Two bosons and an impurity in a one-dimensional trap

Two identical bosons A of mass 4 and an atom B of mass 1 move on a continuous line, each in a harmonic trap with ħ = ω = 1. Pairs repel by gδ(x − x′), with g(AA) = 2 and g(AB) = 5. E is the third level of even parity of the internal motion, without the centre of mass's ½.

Bounds are rounded outwards (lower ones down, upper ones up). Gaps come from the printed numbers.

In mass-scaled coordinates this is a plane oscillator, where a pair of reduced mass μ makes a δ line of strength γ = g√μ: 2√2 = 2.8284 for AA and 5√(4/5) = 4.4721 for AB. Each ordering fills a wedge of angle φ, with cos²φ = 2 × (4/5)/4² = 1/10 (71.57°) for AAB and cos²φ = (4/5) × (4/5)/1² = 16/25 (36.87°) for ABA. Free levels are 1, 3, 3, 5, 5, 5, 7, 7, …, and hard cores on all three pairs give 1 + 180°/36.87° in ABA, so 3 ≤ E ≤ 5.883.

In the free states with (2, 0) and (0, 2) quanta along and across AA, √π V = 2.8284 × [[1, 0], [0, 1/2]] + 2 × 4.4721 × [[83/200, 27/200], [27/200, 163/200]] ≈ [[6.540, 1.207], [1.207, 8.704]], with eigenvalues 6.001 and 9.243, so first order estimates 3 + 9.243/√π = 8.215, beyond even the hard-core value.

Weinstein weakens each line by letting it act on only n Hermite modes. With G their free resolvent, each negative eigenvalue of 1/γ + G(ε) is a level lifted above ε. Take ε = 4.21 and the mode exp(−x²/2), which leaves 3.71 for the motion across. On one line G = Γ(−1.605)/2Γ(−1.105) = 0.1251. Between lines √π G = Σⱼ C(2j, j) 4⁻ʲ cos²ʲφ/(2j + 1 − ε):
AA and AB: −1/3.21 − (1/20)/1.21 + (3/800)/0.79 + (1/3200)/2.79 + 2.73×10⁻⁵/4.79 + …, so the whole series gives G = −0.1963
AB and the other AB: −1/3.21 − (8/25)/1.21 + (96/625)/0.79 + (256/3125)/2.79 + 0.0459/4.79 + …, so G = −0.1891.
On AA and the normalized sum of the AB modes (whose coupling to AA gains √2), 1/γ + G = [[0.3536 + 0.1251, −0.2776], [−0.2776, 0.2236 + 0.1251 − 0.1891]], with eigenvalues −0.0010 and 0.639. Of three free levels under 4.21, two can stay, so E ≥ 4.21. At 4.26, [[0.511, −0.272], [−0.272, 0.208]] lifts zero of three, too few.

Rayleigh–Ritz with polynomials in each wedge's polar coordinates gives upper bounds. Gaps are relative to the shift from 3, about 1.90.
n | trial functions | lower | upper | gap | time
1 | hard cores | 4.21 | 5.89 | 88% | 70 ms
2 | 15 | 4.69 | 5.64 | 50% | 80 ms
4 | 45 | 4.8975 | 4.8995 | 0.11% | 90 ms
8 | 91 | 4.89919 | 4.89943 | 0.013% | 0.14 s
16 | 191 | 4.899370 | 4.899421 | 0.0027% | 0.30 s
32 | 305 | 4.899407 | 4.899421 | 0.00074% | 0.89 s
So 4.899407 ≤ E ≤ 4.899421. Eight modes give 4.450 without AA (whose trial ⟨V⟩ is 0.182) and 3.674 without AB (whose trial ⟨V⟩ is 0.574).

The same methods enclose the other low levels of this symmetry.
level | free | bounds (lower at n = 8) | all cores hard
lowest | 1 | [2.9047, 2.9060] | 1 + 180°/71.57° ≈ 3.515 in AAB
second | 3 | [4.7801, 4.7843] | 3 + 180°/71.57° ≈ 5.515 in AAB
fourth | 5 | [5.602542, 5.602577] | 1 + 360°/71.57° ≈ 6.030 in AAB
fifth | 5 | [6.6783, 6.6874] | 5 + 180°/71.57° ≈ 7.515 in AAB
sixth | 5 | [6.8079, 6.8091] | 3 + 180°/36.87° ≈ 7.882 in ABA

Scaling all couplings:
g(AA), g(AB) | lower at n = 16 | upper
0.2, 0.5 | 3.454662 | 3.454733
1, 2.5 | 4.39239 | 4.39313
4, 10 | 5.3508520 | 5.3508536
20, 50 | 5.7880367 | 5.7880370